The transverse-field Ising model on an 8-site fragment of the face-centred cubic lattice, at Γ = 4

With Pauli matrices on 8 sites, H = C − Γ Σ Xᵢ and C = Σ J ZᵢZⱼ over 14 bonds:
J = 2 on 3–4, 7–8
J = 1 on 2–3, 2–7, 3–6, 3–8, 4–8, 5–7, 6–7
J = −1 on 1–4, 2–6, 3–5, 3–7, 5–8
Bound the lowest energy E₀.

Bounds are rounded outwards (lower ones down, upper ones up), and the values g(b) are rounded down before they are summed. Errors come from the printed bounds.

C is least, −12, in 2 configurations, such as {3,7} down, which frustrates 3–5, 4–8. So −12 − 8×4 = −44 ≤ E₀ ≤ −32, the energy with every X = 1. Give each site half of its bonds' energy, of size at most ½Σ|J|. Xᵢ anticommutes with that, so E₀ ≥ −√(4² + 0.5²) − 3×√(4² + 1.5²) − √(4² + 2²) − √(4² + 2.5²) − √(4² + 3²) − √(4² + 3.5²) ≥ −36.352.

No off-diagonal element is positive, so E₀ ≥ min Hψ/ψ over configurations, for any ψ > 0 (Barta). Take ψ = r^(C/2) with r = 0.887. If flipping site i raises C by 2bᵢ, then Hψ/ψ = Σ g(bᵢ) with g(b) = −b/2 − 4×0.887ᵇ, which is at least −5.228 at b = 7, −4.949 at 6, −4.697 at 5, −4.477 at 4, −4.292 at 3, −4.148 at 2, −4.048 at 1, −4 at 0, −4.01 at −1, −4.085 at −2, −4.232 at −3, −4.462 at −4, −4.786 at −5, −5.214 at −6, −5.76 at −7. The worst configuration at each value of C:
C | configurations | down spins of the worst | Hψ/ψ
−12 | 2 | {3,7} | g(6) + g(5) + 3g(3) + g(2) + 2g(1) ≥ −34.766
−10 | 6 | {1,3,7} | g(6) + g(5) + 3g(3) + g(1) + g(0) + g(−1) ≥ −34.58
−8 | 12 | {3,4,7} | g(6) + g(5) + 2g(3) + 2g(1) + g(−1) + g(−2) ≥ −34.421
−6 | 18 | {1,2,4,5,6} | g(4) + 3g(3) + g(2) + g(1) + g(−1) + g(−3) ≥ −33.791
−4 | 20 | {1,2,3,4,7} | g(5) + g(4) + 3g(1) + g(0) + g(−1) + g(−3) ≥ −33.56
−2 | 36 | {7} | g(4) + g(3) + 4g(1) + g(−2) + g(−5) ≥ −33.832
0 | 56 | {1,7} | g(4) + g(3) + 3g(1) + g(−1) + g(−4) + g(−5) ≥ −34.171
2 | 44 | {1,2,5,6} | 2g(3) + g(2) + 3g(−1) + g(−4) + g(−5) ≥ −34.01
4 | 26 | {5,7} | g(2) + 3g(1) + g(−1) + g(−2) + g(−3) + g(−7) ≥ −34.379
6 | 22 | {1,5,7} | g(2) + 2g(1) + 2g(−1) + g(−3) + g(−4) + g(−7) ≥ −34.718
8 | 12 | {5} | g(1) + 3g(−1) + 2g(−2) + 2g(−5) ≥ −33.82
10 | 2 | {1,5} | 4g(−1) + g(−2) + g(−4) + 2g(−5) ≥ −34.159
So Barta's bound is E₀ ≥ −34.766.

The eigenvector certifies −33.37219 ≤ E₀ ≤ −33.37218. It has mean X ≈ 0.95, and weight ≈ 0.037 on the 2 minima of C. Optimized Barta and Rayleigh bounds, with sizes counted after symmetry, and errors from that upper end relative to the 1.37218 that it gains below −32:
  log ψ ∝ C (1 parameter): −34.745 (100%) and −33.351 (1.5%)
  a weight per bond (12 parameters): −33.886 (37%) and −33.362 (0.74%)
  + ZᵢZⱼ at distance 2 (19 parameters): −33.510 (10%) and −33.37179 (0.028%)
  + all ZᵢZⱼ (22 parameters): −33.496 (9.0%) and −33.37184 (0.025%)
  + any function of each bᵢ (37 parameters): −33.387 (1.1%) and −33.37217 (<0.01%)
Minimizing ⟨H⟩ subject only to ⟨O†O⟩ ≥ 0 needs no enumeration. It gives −33.432 (4.4%; 73 moments) with O spanned by 1 and single Paulis, −33.432 (4.4%; 165 moments) with bond ZZ too and −33.37230 (<0.01%; 882 moments, 0.5 s) with all bond strings.

The two simple lower bounds at other fields, each retuned, with wC shared out among the sites and the rest bounded by C's minimum:
Γ | w | anticommutation ≥ | r | Barta ≥ | E₀ ≤
0.25 | 0.15 | −13.41 | 0.57 | −12.53 | −12.12
1 | 0.55 | −17.62 | 0.718 | −15.39 | −13.89
3 | 1 | −29.47 | 0.8565 | −27.57 | −25.89
10 | 1 | −81.89 | 0.9513 | −81.11 | −80.51